Three-index inequalities that P, Q and G leave violated

Example 1: disulfane with its H3–S1–S2–H4 dihedral at 0°, in 6-31G

Disulfane (H₂S₂, SMILES SS, with its heavy atoms numbered from the left), turned about its S1–S2 bond so that the dihedral H3–S1–S2–H4 is 0° (from 96°). Its nuclei are fixed at these points, in Å:
S1 −0.095 1.018 0.078
S2 0.095 −1.018 0.078
H3 −0.112 1.207 −1.249
H4 0.112 −1.207 −1.249
We keep 14 electrons in 20 localized RHF/6-31G orbitals, and freeze 20 core electrons. Filled in Hartree–Fock: 1 = sp(S1), 2 = p(S1), 3 = σ(S1–S2), 4 = σ(S1–H3), 5 = sp(S2), 6 = p(S2), 7 = σ(S2–H4). Empty: 8 = σ*(S1–S2), 9 = σ*(S1–H3), 10 = σ*(S2–H4). Outer (empty, and beyond the valence shells): 11–14 = s, px, py, pz on S1; 15–18 = s, px, py, pz on S2; 19 = s on H3; 20 = s on H4.

H is the Hamiltonian in these orbitals, defined by its integrals rounded to doubles, and E₀ is its lowest singlet energy, in this finite basis and not the continuum. Energies are in millihartree, measured from the Hartree–Fock energy, rounded to −796.07170 hartree. Hartree–Fock means the solution that our iterations reach, which need not be the lowest. Bounds are proved, rounding errors included, and other numbers are only computed. The bounds are rounded outwards, and the windows between them come from the printed numbers. A solve can stop short of its optimum, usually by under 0.1 millihartree, so two solves of the same program can differ slightly.

A lower bound L comes from a semidefinite program that writes H − L as a sum of squares, plus terms that vanish at this electron number and spin. The P, Q and G conditions supply the squares O†O in which O is a sum of terms a_p a_q (P), of terms a†_p a†_q (Q), or of terms a†_p a_q and a constant (G). The T2′ condition supplies (C + u)†(C + u) + (C + v)(C + v)†, whose three-body parts cancel. Here C is a sum of cubic terms a†_p a_q a_r, and u and v are sums of single annihilators. The T1 condition supplies C†C + CC† with C a sum of terms a_p a_q a_r. For a singlet, T1 and T2′ each split by the spin of C, into a doublet and a quartet part. The quartet part of T2′ has no u or v, so it is plain T2. The dual program minimizes the energy over one- and two-electron density matrices that give the vanishing terms a zero mean and no allowed square a negative one. No real state need have these relaxed density matrices. A square's mean is a quadratic form in its coefficients, so each condition says that this form's matrix has no negative eigenvalue. To write it, we normal-order the terms with respect to Hartree–Fock, and count distinct products of spin-orbital operators as orthonormal.

An upper bound comes from a trial state, for which we try two or more choices of orbitals and starting point, suggested by a rough solve with the whole T2′ doublet, and keep the most promising. Apart from the bound, we compute the state's second-order perturbation correction, from a random sample of its terms if there are too many to sum.

A selected-CI trial state of about 1.9 million determinants in localized orbitals gives E₀ ≤ −129.1, and second-order perturbation theory would lower its energy by 0.06. P, Q and G give E₀ ≥ −165.8, so the window between the bounds is 36.7 wide.

We show by hand that no state has the relaxed density matrices of P, Q and G. Any C that is cubic in creators and annihilators has {C†, C} = C†C + CC† ≥ 0, and this anticommutator is at most a two-electron operator. To find short C that violate it, we take the terms that weigh most in the lowest eigenvectors of the T1 and T2 matrices, up to 900 for each spin and symmetry, and run a beam search over sums of up to four of them. Here are a few, picked for both violation and variety, with their coefficients rounded to integers. Spin orbitals are written as an orbital's number and a spin, n is a†a, and means are in thousandths. Everything is real, so ⟨{B†, A}⟩ = ⟨{A†, B}⟩.

Inequality 1 is of type T1, on 7 = σ(S2–H4), 10 = σ*(S2–H4), 18 = outer pz(S2) and 20 = outer s(H4).
Let A = a20↑ a10↑ a7↑ and B = a18↑ a10↑ a7↑.
{A†, A} = 1 − n7↑ − n10↑ − n20↑ + n7↑ n10↑ + n7↑ n20↑ + n10↑ n20↑
{B†, B} = 1 − n7↑ − n10↑ − n18↑ + n7↑ n10↑ + n7↑ n18↑ + n10↑ n18↑
{A†, B} = −a†20↑ a18↑ + n7↑ a†20↑ a18↑ + n10↑ a†20↑ a18↑
operator | trial state | relaxed
n7↑ | 984.32 | 982.44
n10↑ | 16.21 | 20.44
n20↑ | 1.12 | 1.81
n7↑ n10↑ | 3.56 | 4.04
n7↑ n20↑ | 0.14 | 0.25
n10↑ n20↑ | 0.03 | 0.47
a†20↑ a18↑ | −0.71 | −1.10
n7↑ a†20↑ a18↑ | −0.07 | 0.06
n10↑ a†20↑ a18↑ | −0.04 | −0.57
n18↑ | 2.50 | 4.59
n7↑ n18↑ | 1.28 | 1.50
n10↑ n18↑ | 0.11 | 2.23
At the relaxed density matrices:
⟨{A†, A}⟩ = 1000 − 982.44 − 20.44 − 1.81 + 4.04 + 0.25 + 0.47 = 0.07
⟨{B†, B}⟩ = 1000 − 982.44 − 20.44 − 4.59 + 4.04 + 1.50 + 2.23 = 0.30
⟨{A†, B}⟩ = 1.10 + 0.06 − 0.57 = 0.59
Take C = A − B. Then ⟨{C†, C}⟩ = 0.07 + 0.30 − 2·0.59 = −0.81.
That is negative, where the trial state gives 2.80. Imposing T1 on these triples of orbitals, with every choice of spins, raises the lower bound by 0.02.

Inequality 2 is of type T1, on 4 = σ(S1–H3), 9 = σ*(S1–H3), 11 = outer s(S1), 14 = outer pz(S1) and 19 = outer s(H3).
Let A = a14↑ a9↑ a4↑, B = a19↑ a9↑ a4↑ and D = a11↑ a9↑ a4↑.
{A†, A} = 1 − n4↑ − n9↑ − n14↑ + n4↑ n9↑ + n4↑ n14↑ + n9↑ n14↑
{B†, B} = 1 − n4↑ − n9↑ − n19↑ + n4↑ n9↑ + n4↑ n19↑ + n9↑ n19↑
{D†, D} = 1 − n4↑ − n9↑ − n11↑ + n4↑ n9↑ + n4↑ n11↑ + n9↑ n11↑
{A†, B} = −a†14↑ a19↑ + n4↑ a†14↑ a19↑ + n9↑ a†14↑ a19↑
{A†, D} = −a†14↑ a11↑ + n4↑ a†14↑ a11↑ + n9↑ a†14↑ a11↑
{B†, D} = −a†19↑ a11↑ + n4↑ a†19↑ a11↑ + n9↑ a†19↑ a11↑
operator | trial state | relaxed
n4↑ | 984.32 | 982.44
n9↑ | 16.21 | 20.44
n14↑ | 2.50 | 4.59
n4↑ n9↑ | 3.56 | 4.04
n4↑ n14↑ | 1.28 | 1.50
n9↑ n14↑ | 0.11 | 2.23
a†14↑ a19↑ | −0.71 | −1.10
n4↑ a†14↑ a19↑ | −0.07 | 0.06
n9↑ a†14↑ a19↑ | −0.04 | −0.57
a†14↑ a11↑ | 1.17 | 1.59
n4↑ a†14↑ a11↑ | 1.32 | 1.81
n9↑ a†14↑ a11↑ | 0.08 | 0.65
n19↑ | 1.12 | 1.81
n4↑ n19↑ | 0.14 | 0.25
n9↑ n19↑ | 0.03 | 0.47
a†19↑ a11↑ | 0.17 | 0.55
n4↑ a†19↑ a11↑ | −0.09 | −0.10
n9↑ a†19↑ a11↑ | −0.02 | 0.30
n11↑ | 3.67 | 6.52
n4↑ n11↑ | 3.31 | 4.28
n9↑ n11↑ | 0.10 | 2.48
At the relaxed density matrices:
⟨{A†, A}⟩ = 1000 − 982.44 − 20.44 − 4.59 + 4.04 + 1.50 + 2.23 = 0.30
⟨{B†, B}⟩ = 1000 − 982.44 − 20.44 − 1.81 + 4.04 + 0.25 + 0.47 = 0.07
⟨{D†, D}⟩ = 1000 − 982.44 − 20.44 − 6.52 + 4.04 + 4.28 + 2.48 = 1.40
⟨{A†, B}⟩ = 1.10 + 0.06 − 0.57 = 0.59
⟨{A†, D}⟩ = −1.59 + 1.81 + 0.65 = 0.87
⟨{B†, D}⟩ = −0.55 − 0.10 + 0.30 = −0.35
Take C = 2A − 2B − D. Then ⟨{C†, C}⟩ = 4·0.30 + 4·0.07 + 1.40 − 8·0.59 − 4·0.87 − 4·0.35 = −6.72.
That is negative, where the trial state gives 11.93. Imposing T1 on these triples of orbitals, with every choice of spins, raises the lower bound by 0.05.

Inequality 3 is of type T1, on 7 = σ(S2–H4), 10 = σ*(S2–H4), 15 = outer s(S2), 18 = outer pz(S2) and 20 = outer s(H4).
Let A = a10↑ a7↑ a20↓, B = a10↑ a7↑ a18↓, D = a10↑ a7↑ a15↓ and F = a18↑ a10↑ a7↓.
{A†, A} = 1 − n7↑ − n10↑ − n20↓ + n7↑ n10↑ + n7↑ n20↓ + n10↑ n20↓
{B†, B} = 1 − n7↑ − n10↑ − n18↓ + n7↑ n10↑ + n7↑ n18↓ + n10↑ n18↓
{D†, D} = 1 − n7↑ − n10↑ − n15↓ + n7↑ n10↑ + n7↑ n15↓ + n10↑ n15↓
{F†, F} = 1 − n10↑ − n18↑ − n7↓ + n10↑ n18↑ + n7↓ n10↑ + n7↓ n18↑
{A†, B} = −a†20↓ a18↓ + n7↑ a†20↓ a18↓ + n10↑ a†20↓ a18↓
{A†, D} = −a†20↓ a15↓ + n7↑ a†20↓ a15↓ + n10↑ a†20↓ a15↓
{A†, F} = −a†7↑ a†20↓ a7↓ a18↑
{B†, D} = −a†18↓ a15↓ + n7↑ a†18↓ a15↓ + n10↑ a†18↓ a15↓
{B†, F} = −a†7↑ a†18↓ a7↓ a18↑
{D†, F} = −a†7↑ a†15↓ a7↓ a18↑
operator | trial state | relaxed
n7↑ | 984.32 | 982.44
n10↑ | 16.21 | 20.44
n20↓ | 1.12 | 1.81
n7↑ n10↑ | 3.56 | 4.04
n7↑ n20↓ | 0.35 | 0.54
n10↑ n20↓ | 0.18 | 0.51
a†20↓ a18↓ | −0.71 | −1.10
n7↑ a†20↓ a18↓ | −0.45 | −0.44
n10↑ a†20↓ a18↓ | 0.05 | −0.27
a†20↓ a15↓ | 0.17 | 0.55
n7↑ a†20↓ a15↓ | 0.03 | 0.07
n10↑ a†20↓ a15↓ | −0.01 | 0.10
a†7↑ a†20↓ a7↓ a18↑ | −0.38 | −0.50
n18↓ | 2.50 | 4.59
n7↑ n18↓ | 2.12 | 2.60
n10↑ n18↓ | 0.17 | 2.10
a†18↓ a15↓ | 1.17 | 1.59
n7↑ a†18↓ a15↓ | 1.14 | 1.60
n10↑ a†18↓ a15↓ | 0.03 | 0.41
a†7↑ a†18↓ a7↓ a18↑ | 0.85 | 1.10
n15↓ | 3.67 | 6.52
n7↑ n15↓ | 3.22 | 3.70
n10↑ n15↓ | 0.38 | 2.40
a†7↑ a†15↓ a7↓ a18↑ | −0.18 | −0.21
n18↑ | 2.50 | 4.59
n7↓ | 984.32 | 982.44
n10↑ n18↑ | 0.11 | 2.23
n7↓ n10↑ | 4.99 | 5.20
n7↓ n18↑ | 2.12 | 2.60
At the relaxed density matrices:
⟨{A†, A}⟩ = 1000 − 982.44 − 20.44 − 1.81 + 4.04 + 0.54 + 0.51 = 0.40
⟨{B†, B}⟩ = 1000 − 982.44 − 20.44 − 4.59 + 4.04 + 2.60 + 2.10 = 1.27
⟨{D†, D}⟩ = 1000 − 982.44 − 20.44 − 6.52 + 4.04 + 3.70 + 2.40 = 0.74
⟨{F†, F}⟩ = 1000 − 20.44 − 4.59 − 982.44 + 2.23 + 5.20 + 2.60 = 2.56
⟨{A†, B}⟩ = 1.10 − 0.44 − 0.27 = 0.39
⟨{A†, D}⟩ = −0.55 + 0.07 + 0.10 = −0.38
⟨{A†, F}⟩ = 0.50
⟨{B†, D}⟩ = −1.59 + 1.60 + 0.41 = 0.42
⟨{B†, F}⟩ = −1.10
⟨{D†, F}⟩ = 0.21
Take C = 2A − B + D − F. Then ⟨{C†, C}⟩ = 4·0.40 + 1.27 + 0.74 + 2.56 − 4·0.39 − 4·0.38 − 4·0.50 − 2·0.42 − 2·1.10 − 2·0.21 = −2.37.
That is negative, where the trial state gives 14.31. Imposing T1 on these triples of orbitals, with every choice of spins, raises the lower bound by 0.05.

Inequality 4 is of type T2, on 3 = σ(S1–S2), 5 = sp(S2), 7 = σ(S2–H4), 8 = σ*(S1–S2) and 10 = σ*(S2–H4).
Let A = a†8↑ a10↑ a7↑, B = a†8↓ a7↓ a10↑, D = a†8↑ a10↑ a5↑ and F = a†3↓ a7↓ a7↑.
{A†, A} = n8↑ − n7↑ n8↑ + n7↑ n10↑ − n8↑ n10↑
{B†, B} = n8↓ + n7↓ n10↑ − n8↓ n10↑ − n7↓ n8↓
{D†, D} = n8↑ − n5↑ n8↑ + n5↑ n10↑ − n8↑ n10↑
{F†, F} = n3↓ − n3↓ n7↑ + n7↑ n7↓ − n3↓ n7↓
{A†, B} = −a†7↑ a†8↓ a7↓ a8↑
{A†, D} = −n8↑ a†7↑ a5↑ + n10↑ a†7↑ a5↑
{A†, F} = a†10↑ a†3↓ a7↓ a8↑
{B†, D} = −a†8↑ a†7↓ a8↓ a5↑
{B†, F} = −a†10↑ a†3↓ a8↓ a7↑
{D†, F} = 0
operator | trial state | relaxed
n8↑ | 24.09 | 31.82
n7↑ n8↑ | 23.09 | 25.77
n7↑ n10↑ | 3.56 | 4.04
n8↑ n10↑ | 0.48 | 7.49
a†7↑ a†8↓ a7↓ a8↑ | −0.07 | −0.79
n8↑ a†7↑ a5↑ | −0.42 | −1.02
n10↑ a†7↑ a5↑ | 3.84 | 3.84
a†10↑ a†3↓ a7↓ a8↑ | 2.10 | 5.23
n8↓ | 24.09 | 31.82
n7↓ n10↑ | 4.99 | 5.20
n8↓ n10↑ | 1.20 | 8.62
n7↓ n8↓ | 23.09 | 25.77
a†8↑ a†7↓ a8↓ a5↑ | 0.17 | 1.11
a†10↑ a†3↓ a8↓ a7↑ | −1.90 | −0.56
n5↑ n8↑ | 20.76 | 22.55
n5↑ n10↑ | 13.43 | 12.93
n3↓ | 980.16 | 976.91
n3↓ n7↑ | 965.75 | 964.27
n7↑ n7↓ | 979.74 | 979.51
n3↓ n7↓ | 965.09 | 962.94
At the relaxed density matrices:
⟨{A†, A}⟩ = 31.82 − 25.77 + 4.04 − 7.49 = 2.60
⟨{B†, B}⟩ = 31.82 + 5.20 − 8.62 − 25.77 = 2.63
⟨{D†, D}⟩ = 31.82 − 22.55 + 12.93 − 7.49 = 14.71
⟨{F†, F}⟩ = 976.91 − 964.27 + 979.51 − 962.94 = 29.21
⟨{A†, B}⟩ = 0.79
⟨{A†, D}⟩ = 1.02 + 3.84 = 4.86
⟨{A†, F}⟩ = 5.23
⟨{B†, D}⟩ = −1.11
⟨{B†, F}⟩ = 0.56
Take C = 6A − 2B − 2D − F. Then ⟨{C†, C}⟩ = 36·2.60 + 4·2.63 + 4·14.71 + 29.21 − 24·0.79 − 24·4.86 − 12·5.23 − 8·1.11 + 4·0.56 = −12.83.
That is negative, where the trial state gives 137.34. Imposing T2′ on these triples of orbitals, with every choice of spins and any u and v, raises the lower bound by less than 0.01.

Now we try longer operators. For each condition below we find the lowest eigenvector of its whole matrix at the relaxed density matrices of P, Q and G. We rank its cubic terms by their squared coefficient times their diagonal element's height above that eigenvalue. We take the highest, with every choice of spins on the same orbitals, and impose the condition on those alone, with any u and v for T2′. The eigenvalues are those of that smaller matrix, in thousandths. A negative eigenvalue is a violation, and any above −0.05 is shown as 0.

T1 doublet:
cubic terms | lowest eigenvalue | fifth | E₀ ≥ | gain
12 | 0 | 0 | −165.8 | 0.0
38 | −2.5 | 0 | −165.7 | 0.1
148 | −6.0 | −1.6 | −164.9 | 0.9
430 | −7.2 | −4.5 | −162.2 | 3.6
1262 | −7.6 | −6.2 | −156.8 | 9.0
2660 (all) | −7.6 | −6.7 | −152.0 | 13.8

T1 quartet:
cubic terms | lowest eigenvalue | fifth | E₀ ≥ | gain
10 | −0.8 | 0 | −165.8 | 0.0
30 | −3.0 | 0 | −165.8 | 0.0
100 | −3.8 | 0 | −165.7 | 0.1
300 | −4.0 | −1.0 | −165.3 | 0.5
1140 (all) | −4.0 | −2.9 | −162.4 | 3.4

T2 quartet:
cubic terms | lowest eigenvalue | fifth | E₀ ≥ | gain
10 | 0 | 0 | −165.8 | 0.0
30 | −2.0 | 0 | −165.8 | 0.0
100 | −4.5 | 0 | −165.4 | 0.4
300 | −6.3 | −2.3 | −163.9 | 1.9
1000 | −7.1 | −4.6 | −157.2 | 8.6
3800 (all) | −7.2 | −6.0 | −151.2 | 14.6

T2′ doublet:
cubic terms | lowest eigenvalue | fifth | E₀ ≥ | gain
16 | 0 | 0 | −165.8 | 0.0
48 | −8.8 | 0 | −165.3 | 0.5
154 | −15.2 | −1.7 | −163.4 | 2.4
440 | −19.9 | −5.1 | −158.9 | 6.9
1433 | −22.7 | −9.7 | −146.4 | 19.4
3841 | −23.4 | −16.2 | −134.8 | 31.0
8000 (all) | −23.5 | −16.9 | −130.1 | 35.7

Example 2: methyl hydroperoxide with its C–O2 bond stretched to 1.85 Å, in 6-31G

The definitions and methods carry over from above, with every symbol now referring to this example.

Methyl hydroperoxide (CH₄O₂, SMILES COO, with its heavy atoms numbered from the left), with its C–O2 bond stretched from 1.40 to 1.85 Å. Its nuclei are fixed at these points, in Å:
C −0.354 1.397 0
O2 0.651 −0.157 0
O3 −0.236 −1.279 0
H4 −0.98 1.464 −0.894
H5 −0.98 1.464 0.894
H6 0.388 2.194 0
H7 0.379 −2.022 0
We keep 20 electrons in 32 localized RHF/6-31G orbitals, and freeze 6 core electrons. Filled in Hartree–Fock: 1 = σ(C–O2), 2 = σ(C–H4), 3 = σ(C–H5), 4 = σ(C–H6), 5 = s(O2), 6 = pz(O2), 7 = σ(O2–O3), 8 = sp(O3), 9 = pz(O3), 10 = σ(O3–H7). Empty: 11 = σ*(C–O2), 12 = σ*(C–H4), 13 = σ*(C–H5), 14 = σ*(C–H6), 15 = σ*(O2–O3), 16 = σ*(O3–H7). Outer (empty, and beyond the valence shells): 17–20 = s, px, py, pz on C; 21–24 = s, px, py, pz on O2; 25–28 = s, px, py, pz on O3; 29 = s on H4; 30 = s on H5; 31 = s on H6; 32 = s on H7.

Energies are in millihartree, measured from the Hartree–Fock energy, rounded to −189.66020 hartree.

A selected-CI trial state of about 1 million determinants in localized orbitals gives E₀ ≤ −387.2, and second-order perturbation theory would lower its energy by 4.8. P, Q and G give E₀ ≥ −489.1, so the window between the bounds is 101.9 wide.

Inequality 1 is of type T1, on 6 = pz(O2), 9 = pz(O3) and 28 = outer pz(O3).
Let C = a28↑ a9↑ a6↑.
{C†, C} = 1 − n6↑ − n9↑ − n28↑ + n6↑ n9↑ + n6↑ n28↑ + n9↑ n28↑
operator | trial state | relaxed
n6↑ | 989.3 | 964.0
n9↑ | 990.3 | 970.0
n28↑ | 8.6 | 10.9
n6↑ n9↑ | 979.6 | 934.8
n6↑ n28↑ | 8.4 | 6.6
n9↑ n28↑ | 0.7 | 0.4
At the relaxed density matrices:
⟨{C†, C}⟩ = 1000 − 964.0 − 970.0 − 10.9 + 934.8 + 6.6 + 0.4 = −3.1
That is negative, where the trial state gives 0.5. Imposing T1 on this triple of orbitals, with every choice of spins, raises the lower bound by 0.06.

Inequality 2 is of type T1, on 6 = pz(O2), 9 = pz(O3) and 24 = outer pz(O2).
Let C = a24↑ a9↑ a6↑.
{C†, C} = 1 − n6↑ − n9↑ − n24↑ + n6↑ n9↑ + n6↑ n24↑ + n9↑ n24↑
operator | trial state | relaxed
n6↑ | 989.3 | 964.0
n9↑ | 990.3 | 970.0
n24↑ | 8.6 | 10.9
n6↑ n9↑ | 979.6 | 934.8
n6↑ n24↑ | 0.8 | 0.4
n9↑ n24↑ | 8.3 | 7.0
At the relaxed density matrices:
⟨{C†, C}⟩ = 1000 − 964.0 − 970.0 − 10.9 + 934.8 + 0.4 + 7.0 = −2.7
That is negative, where the trial state gives 0.5. Imposing T1 on this triple of orbitals, with every choice of spins, raises the lower bound by 0.05.

Inequality 3 is of type T1, on 2 = σ(C–H4), 11 = σ*(C–O2) and 12 = σ*(C–H4).
Let A = a12↑ a2↑ a11↓ and B = a11↑ a2↑ a12↓.
{A†, A} = 1 − n2↑ − n12↑ − n11↓ + n2↑ n12↑ + n2↑ n11↓ + n11↓ n12↑
{B†, B} = 1 − n2↑ − n11↑ − n12↓ + n2↑ n11↑ + n2↑ n12↓ + n11↑ n12↓
{A†, B} = a†12↑ a†11↓ a12↓ a11↑
operator | trial state | relaxed
n2↑ | 985.92 | 980.06
n12↑ | 11.31 | 17.29
n11↓ | 47.42 | 78.56
n2↑ n12↑ | 1.64 | 1.69
n2↑ n11↓ | 45.66 | 67.06
n11↓ n12↑ | 1.56 | 7.16
a†12↑ a†11↓ a12↓ a11↑ | 0.96 | 2.48
n11↑ | 47.42 | 78.56
n12↓ | 11.31 | 17.29
n2↑ n11↑ | 45.76 | 67.95
n2↑ n12↓ | 3.33 | 3.36
n11↑ n12↓ | 1.56 | 7.16
At the relaxed density matrices:
⟨{A†, A}⟩ = 1000 − 980.06 − 17.29 − 78.56 + 1.69 + 67.06 + 7.16 = 0.00
⟨{B†, B}⟩ = 1000 − 980.06 − 78.56 − 17.29 + 67.95 + 3.36 + 7.16 = 2.56
⟨{A†, B}⟩ = 2.48
Take C = 2A − B. Then ⟨{C†, C}⟩ = 4·0.00 + 2.56 − 4·2.48 = −7.36.
That is negative, where the trial state gives 19.00. Imposing T1 on these triples of orbitals, with every choice of spins, raises the lower bound by 0.02.

Inequality 4 is of type T1, on 3 = σ(C–H5), 11 = σ*(C–O2) and 13 = σ*(C–H5).
Let A = a13↑ a11↑ a3↓ and B = a11↑ a3↑ a13↓.
{A†, A} = 1 − n11↑ − n13↑ − n3↓ + n11↑ n13↑ + n3↓ n11↑ + n3↓ n13↑
{B†, B} = 1 − n3↑ − n11↑ − n13↓ + n3↑ n11↑ + n3↑ n13↓ + n11↑ n13↓
{A†, B} = −a†13↑ a†3↓ a13↓ a3↑
operator | trial state | relaxed
n11↑ | 47.42 | 78.56
n13↑ | 11.31 | 17.29
n3↓ | 985.92 | 980.06
n11↑ n13↑ | 0.60 | 4.68
n3↓ n11↑ | 45.66 | 67.06
n3↓ n13↑ | 3.33 | 3.36
a†13↑ a†3↓ a13↓ a3↑ | 1.69 | 1.67
n3↑ | 985.92 | 980.06
n13↓ | 11.31 | 17.29
n3↑ n11↑ | 45.76 | 67.95
n3↑ n13↓ | 3.33 | 3.36
n11↑ n13↓ | 1.56 | 7.16
At the relaxed density matrices:
⟨{A†, A}⟩ = 1000 − 78.56 − 17.29 − 980.06 + 4.68 + 67.06 + 3.36 = −0.81
⟨{B†, B}⟩ = 1000 − 980.06 − 78.56 − 17.29 + 67.95 + 3.36 + 7.16 = 2.56
⟨{A†, B}⟩ = −1.67
Take C = 2A + B. Then ⟨{C†, C}⟩ = −4·0.81 + 2.56 − 4·1.67 = −7.36.
That is negative, where the trial state gives 19.00. Imposing T1 on these triples of orbitals, with every choice of spins, raises the lower bound by 0.02.

Inequality 5 is of type T2, on 1 = σ(C–O2), 2 = σ(C–H4), 5 = s(O2) and 12 = σ*(C–H4).
Let A = a†1↓ a12↑ a2↑, B = a†5↓ a12↑ a2↑ and D = a†2↓ a12↑ a1↑.
{A†, A} = n1↓ + n2↑ n12↑ − n1↓ n2↑ − n1↓ n12↑
{B†, B} = n5↓ + n2↑ n12↑ − n2↑ n5↓ − n5↓ n12↑
{D†, D} = n2↓ + n1↑ n12↑ − n1↑ n2↓ − n2↓ n12↑
{A†, B} = a†5↓ a1↓ − n2↑ a†5↓ a1↓ − n12↑ a†5↓ a1↓
{A†, D} = −a†2↑ a†2↓ a1↓ a1↑
{B†, D} = −a†2↑ a†2↓ a5↓ a1↑
operator | trial state | relaxed
n1↓ | 953.39 | 942.89
n2↑ n12↑ | 1.64 | 1.69
n1↓ n2↑ | 941.03 | 932.29
n1↓ n12↑ | 9.97 | 12.23
a†5↓ a1↓ | 10.79 | 15.18
n2↑ a†5↓ a1↓ | 10.37 | 13.84
n12↑ a†5↓ a1↓ | 0.35 | 0.46
a†2↑ a†2↓ a1↓ a1↑ | 2.71 | 5.03
n5↓ | 988.07 | 980.42
n2↑ n5↓ | 974.22 | 966.07
n5↓ n12↑ | 11.10 | 13.82
a†2↑ a†2↓ a5↓ a1↑ | −0.61 | −1.16
n2↓ | 985.92 | 980.06
n1↑ n12↑ | 10.14 | 12.39
n1↑ n2↓ | 941.03 | 932.29
n2↓ n12↑ | 3.33 | 3.36
At the relaxed density matrices:
⟨{A†, A}⟩ = 942.89 + 1.69 − 932.29 − 12.23 = 0.06
⟨{B†, B}⟩ = 980.42 + 1.69 − 966.07 − 13.82 = 2.22
⟨{D†, D}⟩ = 980.06 + 12.39 − 932.29 − 3.36 = 56.80
⟨{A†, B}⟩ = 15.18 − 13.84 − 0.46 = 0.88
⟨{A†, D}⟩ = −5.03
⟨{B†, D}⟩ = 1.16
Take C = 8A − 3B + D. Then ⟨{C†, C}⟩ = 64·0.06 + 9·2.22 + 56.80 − 48·0.88 − 16·5.03 − 6·1.16 = −49.06.
That is negative, where the trial state gives 298.75. Imposing T2′ on these triples of orbitals, with every choice of spins and any u and v, raises the lower bound by less than 0.01.

Inequality 6 is of type T1, on 2 = σ(C–H4), 3 = σ(C–H5), 4 = σ(C–H6), 11 = σ*(C–O2), 12 = σ*(C–H4), 13 = σ*(C–H5) and 14 = σ*(C–H6).
Let A = a12↑ a11↑ a2↓, B = a13↑ a11↑ a3↓ and D = a14↑ a11↑ a4↓.
{A†, A} = 1 − n11↑ − n12↑ − n2↓ + n11↑ n12↑ + n2↓ n11↑ + n2↓ n12↑
{B†, B} = 1 − n11↑ − n13↑ − n3↓ + n11↑ n13↑ + n3↓ n11↑ + n3↓ n13↑
{D†, D} = 1 − n11↑ − n14↑ − n4↓ + n11↑ n14↑ + n4↓ n11↑ + n4↓ n14↑
{A†, B} = a†12↑ a†2↓ a3↓ a13↑
{A†, D} = a†12↑ a†2↓ a4↓ a14↑
{B†, D} = a†13↑ a†3↓ a4↓ a14↑
operator | trial state | relaxed
n11↑ | 47.4 | 78.6
n12↑ | 11.3 | 17.3
n2↓ | 985.9 | 980.1
n11↑ n12↑ | 0.6 | 4.7
n2↓ n11↑ | 45.7 | 67.1
n2↓ n12↑ | 3.3 | 3.4
a†12↑ a†2↓ a3↓ a13↑ | −0.3 | −0.6
a†12↑ a†2↓ a4↓ a14↑ | −0.3 | −0.6
n13↑ | 11.3 | 17.3
n3↓ | 985.9 | 980.1
n11↑ n13↑ | 0.6 | 4.7
n3↓ n11↑ | 45.7 | 67.1
n3↓ n13↑ | 3.3 | 3.4
a†13↑ a†3↓ a4↓ a14↑ | −0.3 | −0.6
n14↑ | 10.9 | 16.5
n4↓ | 986.0 | 980.3
n11↑ n14↑ | 0.6 | 4.8
n4↓ n11↑ | 45.6 | 67.2
n4↓ n14↑ | 3.0 | 2.9
At the relaxed density matrices:
⟨{A†, A}⟩ = 1000 − 78.6 − 17.3 − 980.1 + 4.7 + 67.1 + 3.4 = −0.8
⟨{B†, B}⟩ = 1000 − 78.6 − 17.3 − 980.1 + 4.7 + 67.1 + 3.4 = −0.8
⟨{D†, D}⟩ = 1000 − 78.6 − 16.5 − 980.3 + 4.8 + 67.2 + 2.9 = −0.5
⟨{A†, B}⟩ = −0.6
⟨{A†, D}⟩ = −0.6
⟨{B†, D}⟩ = −0.6
Take C = A + B + D. Then ⟨{C†, C}⟩ = −0.8 − 0.8 − 0.5 − 2·0.6 − 2·0.6 − 2·0.6 = −5.7.
That is negative, where the trial state gives 13.1. Imposing T1 on these triples of orbitals, with every choice of spins, raises the lower bound by 0.18.

Inequality 7 is of type T2, on 1 = σ(C–O2), 2 = σ(C–H4), 3 = σ(C–H5), 4 = σ(C–H6), 11 = σ*(C–O2) and 12 = σ*(C–H4).
Let A = a†1↑ a12↑ a2↑, B = a†3↓ a4↓ a12↑, D = a†11↓ a12↓ a12↑ and F = a†2↓ a1↓ a12↑.
{A†, A} = n1↑ − n1↑ n2↑ − n1↑ n12↑ + n2↑ n12↑
{B†, B} = n3↓ − n3↓ n12↑ + n4↓ n12↑ − n3↓ n4↓
{D†, D} = n11↓ − n11↓ n12↑ + n12↑ n12↓ − n11↓ n12↓
{F†, F} = n2↓ + n1↓ n12↑ − n2↓ n12↑ − n1↓ n2↓
{A†, B} = −a†2↑ a†3↓ a4↓ a1↑
{A†, D} = −a†2↑ a†11↓ a12↓ a1↑
{A†, F} = −a†2↑ a†2↓ a1↓ a1↑
{B†, D} = a†4↓ a†11↓ a12↓ a3↓
{B†, F} = a†2↓ a†4↓ a3↓ a1↓
{D†, F} = a†2↓ a†12↓ a11↓ a1↓
operator | trial state | relaxed
n1↑ | 953.39 | 942.89
n1↑ n2↑ | 940.26 | 931.26
n1↑ n12↑ | 10.14 | 12.39
n2↑ n12↑ | 1.64 | 1.69
a†2↑ a†3↓ a4↓ a1↑ | −0.35 | −1.70
a†2↑ a†11↓ a12↓ a1↑ | −3.74 | −7.45
a†2↑ a†2↓ a1↓ a1↑ | 2.71 | 5.03
n3↓ | 985.92 | 980.06
n3↓ n12↑ | 10.46 | 10.71
n4↓ n12↑ | 10.47 | 10.64
n3↓ n4↓ | 972.52 | 968.84
a†4↓ a†11↓ a12↓ a3↓ | 0.30 | 1.72
a†2↓ a†4↓ a3↓ a1↓ | 0.00 | −0.05
n11↓ | 47.42 | 78.56
n11↓ n12↑ | 1.56 | 7.16
n12↑ n12↓ | 7.57 | 13.08
n11↓ n12↓ | 0.60 | 4.68
a†2↓ a†12↓ a11↓ a1↓ | −0.20 | −0.59
n2↓ | 985.92 | 980.06
n1↓ n12↑ | 9.97 | 12.23
n2↓ n12↑ | 3.33 | 3.36
n1↓ n2↓ | 940.26 | 931.26
At the relaxed density matrices:
⟨{A†, A}⟩ = 942.89 − 931.26 − 12.39 + 1.69 = 0.93
⟨{B†, B}⟩ = 980.06 − 10.71 + 10.64 − 968.84 = 11.15
⟨{D†, D}⟩ = 78.56 − 7.16 + 13.08 − 4.68 = 79.80
⟨{F†, F}⟩ = 980.06 + 12.23 − 3.36 − 931.26 = 57.67
⟨{A†, B}⟩ = 1.70
⟨{A†, D}⟩ = 7.45
⟨{A†, F}⟩ = −5.03
⟨{B†, D}⟩ = 1.72
⟨{B†, F}⟩ = −0.05
⟨{D†, F}⟩ = −0.59
Take C = 10A − B − D + F. Then ⟨{C†, C}⟩ = 100·0.93 + 11.15 + 79.80 + 57.67 − 20·1.70 − 20·7.45 − 20·5.03 + 2·1.72 + 2·0.05 + 2·0.59 = −37.26.
That is negative, where the trial state gives 446.54. Imposing T2′ on these triples of orbitals, with every choice of spins and any u and v, raises the lower bound by less than 0.01.

Now we try longer operators.

T1 doublet:
cubic terms | lowest eigenvalue | fifth | E₀ ≥ | gain
10 | 0 | 0 | −489.1 | 0.0
37 | −7.8 | 0 | −489.0 | 0.1
146 | −10.7 | −1.0 | −489.0 | 0.1
448 | −11.7 | −5.5 | −488.0 | 1.1
1482 | −12.3 | −8.0 | −485.1 | 4.0
4026 | −12.4 | −9.2 | −477.4 | 11.7
10912 (all) | −12.5 | −10.0 | −463.5 | 25.6

T1 quartet:
cubic terms | lowest eigenvalue | fifth | E₀ ≥ | gain
10 | −3.3 | 0 | −488.9 | 0.2
30 | −4.3 | 0 | −488.7 | 0.4
100 | −4.9 | −0.4 | −488.6 | 0.5
300 | −5.3 | −2.3 | −488.3 | 0.8
1000 | −5.6 | −2.8 | −487.9 | 1.2
4960 (all) | −5.6 | −4.6 | −482.9 | 6.2

T2 quartet:
cubic terms | lowest eigenvalue | fifth | E₀ ≥ | gain
10 | 0 | 0 | −489.1 | 0.0
30 | −3.9 | 0 | −489.0 | 0.1
100 | −7.7 | 0 | −488.6 | 0.5
300 | −10.0 | −2.4 | −487.0 | 2.1
1000 | −11.5 | −5.3 | −483.7 | 5.4
3000 | −12.1 | −6.9 | −476.0 | 13.1
15872 (all) | −12.3 | −9.6 | −456.2 | 32.9

T2′ doublet:
cubic terms | lowest eigenvalue | fifth | E₀ ≥ | gain
16 | 0 | 0 | −489.1 | 0.0
46 | −17.2 | 0 | −488.8 | 0.3
154 | −27.3 | 0 | −487.8 | 1.3
477 | −33.8 | −5.7 | −483.5 | 5.6
1512 | −39.3 | −15.3 | −466.7 | 22.4
4388 | −42.4 | −19.0 | −440.4 | 48.7
32768 (all) | −44.0 | −33.2 | −395.8 | 93.3